Zero-point isotope shift between ⁶⁹Ga¹⁰B and ⁶⁹Ga¹¹B

The ³Σ⁻ state of ⁶⁹Ga¹⁰B, not rotating and with electron spin ignored, is modelled in cm⁻¹ on the whole line by

H = −4.33836 d²/dx² + V, V = 18420y² + 100y³ + 300y⁴ − 400y⁵, y = 1 − e⁻ˣ < 1.

Here x = 1.5(r − 2.037) for a bond length r in Å, and the reduced mass 8.74285 u gives the kinetic coefficient K = 4.33836. V was fitted to CCSD(T)/def2-TZVPP energies from 1.77 to 2.57 Å (rms error 2 cm⁻¹ about its unrounded minimum) and made to keep a single well outside that range; the rounded numbers define H.

For ⁶⁹Ga¹¹B (reduced mass 9.49301 u) V is the same and K = 3.99554. With E(K) the lowest eigenvalue, bound Δ = E(4.33836) − E(3.99554), and the rms spread of r in ⁶⁹Ga¹⁰B. All claims are about this model, not about experiment.

Bounds, including derived ones and any figure marked "at least", are rounded outwards (lower ones down, upper ones up). Percentages of Δ come from the printed bounds, and ⟨V⟩ is the printed upper bound less the kinetic energy.

Sturm's theorem gives V ≥ 18419(y + 2×10⁻⁵)² − 0.03, a Morse curve, so at each K used below

E(K) ≥ 1.00002√(18419K) − K/4 − 0.03.

This is 281.5715 for ⁶⁹Ga¹⁰B and 270.2584 for ⁶⁹Ga¹¹B. The state exp(−px − be⁻ˣ) has kinetic energy Kp/2. For ⁶⁹Ga¹⁰B, p = 64.7 and b = 65.2 give 140.3459460 and ⟨V⟩ ≈ 141.3171010, so E ≤ 281.6630470, with energy variance 0.05279. For ⁶⁹Ga¹¹B, p = 67.5 and b = 68 give 134.8494750 and ⟨V⟩ ≈ 135.4957918, so E ≤ 270.3452668, with energy variance 0.2365. From V ≥ 18400y², the next levels are at least 837.8 and 804.4. Temple's inequality subtracts 0.05279/556.14 and 0.2365/534.05, leaving the lower bounds 281.6629520 and 270.3448238.

Subtracting gives 11.22 ≤ Δ ≤ 11.41 with the Morse bound. But H is linear in K, so E(K) is concave, and the slope Δ/0.34282 lies between those of chords reaching a distance h further out on either side, to fictitious masses. Errors in E are then multiplied by 0.34282/h, while curvature costs more as h grows. With h = 0.2, the Morse formula gives E(4.53836) ≥ 287.964 and E(3.79554) ≥ 263.4314, so

(287.964 − 281.663047)/0.2 ≤ Δ/0.34282 ≤ (270.3452668 − 263.4314)/0.2, or 10.8 ≤ Δ ≤ 11.9.

The table repeats this with three grades of bound on E, each also calculated at the fictitious masses. The last multiplies the trial state by a sextic in y (7 ms per mass), which gives [281.6629887, 281.6629888] and [270.3450539, 270.3450540] for the two real ones.

Δ from | Morse | Temple | Temple, 7 functions
subtraction | [11.22, 11.41] | [11.31768, 11.31823] | [11.3179347, 11.3179349]
h = 2 | [10.0, 13.6] | [10.0, 13.6] | [10.0, 13.6]
h = 0.6 | [10.6, 12.1] | [10.7, 12.1] | [10.7, 12.1]
h = 0.2 | [10.8, 11.9] | [10.96, 11.71] | [10.96, 11.71]
h = 0.04 | [10.2, 12.4] | [11.06, 11.59] | [11.06, 11.59]
h = 0.008 | [7.1, 15.3] | [11.07, 11.58] | [11.08, 11.57]

With the Morse bound, subtraction (1.7% of Δ) beats the best chords (9.7%, at h = 0.2). With Temple's, subtraction (0.0049% of Δ) beats the best chords (4.5%, at h = 0.008). With 7 functions, subtraction (1.8×10⁻⁶% of Δ) beats the best chords (4.3%, at h = 0.008). The table's best ends give 11.3179347 ≤ Δ ≤ 11.3179349 cm⁻¹. The harmonic rule √18420·(√4.33836 − √3.99554) = 11.39892 is too high by at least 0.080; less the Morse term 0.34282/4 it is 11.31322, too low by at least 0.0047.

The slope dE/dK is ⟨−d²/dx²⟩. Chords to K = 4.33836 ± 0.004, with 11 functions, put it between 32.3363 and 32.3514, so Heisenberg's inequality gives Var x ≥ 1/(4·32.3514). In the other direction, the sum rule Σₙ(Eₙ − E₀)|x₀ₙ|² = 4.33836 gives Var x ≤ 4.33836/(E₁ − E₀). From V ≥ 18400y², E₂ ≥ 1385, and Lehmann's method with 10 functions proves E₁ − E₀ ≥ 556.97. Dividing by the scale 1.5 Å⁻¹, the rms spread of r in ⁶⁹Ga¹⁰B lies in [5.860, 5.884] pm. A grid solution has 5.872 pm, with 0.77% of the sum rule beyond n = 1 (both uncertified). The harmonic value 5.8399 pm is too low by at least 0.020 pm.

Gaps and ratios use the printed bounds unless stated. Intermediate decimals and uncertified values are each rounded from full precision.